Frustrating spins 1/2 and 5/2 on a pair of butterflies sharing a body site

Sites 1, 3 have spin s = 5/2; sites 2, 4, 5, 6, 7 have spin s = 1/2. H = Σ J Sᵢ·Sⱼ over 10 bonds:
J = 1 on 1–2, 1–4, 1–5, 2–3, 3–6, 3–7
J = x on 2–4, 2–5, 2–6, 2–7
As x rises from 0, bound the first point x* at which the ground state's total spin changes.

Bounds are rounded outwards (lower ones down, upper ones up), and the intercepts and slopes of the states' lines are rounded up. Percentages come from the printed bounds.

Write H = A + xB. For x ≤ 0, Lieb–Mattis applies to the sublattices {1,3} and {2,4,5,6,7}, of spins 2×5/2 = 5 and 5×1/2 = 5/2, so S = 5/2. Let E be the lowest energy with S = 5/2, and F that of the other 7 sectors. Certified diagonalization (<0.1 s) gives, at x = 0:
S | multiplets | energy ≥ | slope ⟨B⟩ ≤
1/2 | 20 | −8.524 | 0.615
3/2 | 30 | −9.180 | 0.740
5/2 | 32 | −9.840 | 0.870
7/2 | 31 | −7.612 | 0.815
9/2 | 26 | −5.088 | 0.478
11/2 | 16 | −1.801 | 0.334
The 2 sectors left out have energy ≥ 1.775.

Split B into solvable pieces, with S(…) summing spins:
  S₂·S(4,5,6,7) ≥ −(1/2)×(2 + 1) = −1.5
So B ≥ −1.5. By Weyl, F ≥ −9.18 − 1.5x while E's state at x = 0 gives E ≤ −9.839 + 0.87x, so x* ≥ 0.659/2.37 ≥ 0.278.

E and F are concave, so they lie above their chords and below their states' lines ⟨A⟩ + x⟨B⟩. The spin holds while one of E's lines is under F's chords, and has changed once one of F's lines is under E's chords. A coarse scan first finds the spin changed at x = 3, so start there.
x = 3: E ≥ −8.748 with line −4.732 − 1.338x, and F ≥ −8.862 (S = 7/2) with line −4.798 − 1.354x.
  −9.839 + 0.87x minus F's chord is −0.659 at 0 and 1.633 at 3, so x* ≥ 3×0.659/2.292 ≥ 0.86.
  −4.798 − 1.354x minus E's chord is 5.042 at 0 and −0.112 at 3, so x* ≤ 3×5.042/5.154 ≤ 2.94.
x = 2: E ≥ −8.283 with line −9.453 + 0.586x, and F ≥ −8.062 (S = 3/2) with line −8.457 + 0.198x.
  [0, 2] is safe: at worst, at 2, −8.281 < −8.062.
  −9.453 + 0.586x minus F's chord is −0.219 at 2 and 1.167 at 3, so x* ≥ 2 + 1×0.219/1.386 ≥ 2.15.
  −4.798 − 1.354x minus E's chord is 0.777 at 2 and −0.112 at 3, so x* ≤ 2 + 1×0.777/0.889 ≤ 2.88.
x = 2.5: E ≥ −8.086 with line −4.819 − 1.306x, and F ≥ −8.199 (S = 7/2) with line −4.977 − 1.288x.
  −9.453 + 0.586x minus F's chord is −0.219 at 2 and 0.211 at 2.5, so x* ≥ 2 + 0.5×0.219/0.43 ≥ 2.25.
  −4.977 − 1.288x minus E's chord is 0.73 at 2 and −0.111 at 2.5, so x* ≤ 2 + 0.5×0.73/0.841 ≤ 2.44.
x = 2.3: E ≥ −8.13 with line −9.087 + 0.417x, and F ≥ −8.037 (S = 3/2) with line −7.941 − 0.041x.
  [2, 2.3] is safe: at worst, at 2.3, −8.127 < −8.037.
  −9.087 + 0.417x minus F's chord is −0.0909 at 2.3 and 0.1545 at 2.5, so x* ≥ 2.3 + 0.2×0.0909/0.2454 ≥ 2.374.
  −4.977 − 1.288x minus E's chord is 0.1906 at 2.3 and −0.111 at 2.5, so x* ≤ 2.3 + 0.2×0.1906/0.3016 ≤ 2.427.
x = 2.4: E ≥ −8.0922 with line −8.8994 + 0.3364x, and F ≥ −8.0706 (S = 7/2) with line −5.0278 − 1.2677x.
  [2.3, 2.4] is safe: at worst, at 2.4, −8.092 < −8.071.
  −8.8994 + 0.3364x minus F's chord is −0.02144 at 2.4 and 0.1406 at 2.5, so x* ≥ 2.4 + 0.1×0.02144/0.16204 ≥ 2.4132.
  −5.0278 − 1.2677x minus E's chord is 0.02192 at 2.4 and −0.11105 at 2.5, so x* ≤ 2.4 + 0.1×0.02192/0.13297 ≤ 2.4165.

So 2.4132 ≤ x* ≤ 2.4165. The width is 0.14% of the lower end, and Weyl's bound reached 12% of that end. To first order in x, S = 3/2 would cross at (−9.18 + 9.84)/(0.87 − 0.74) ≈ 5.08. Classical spins start to cant near 1.67. Further diagonalization finds a ground state with S = 7/2 at x = 2.43, 3, 5 and 10.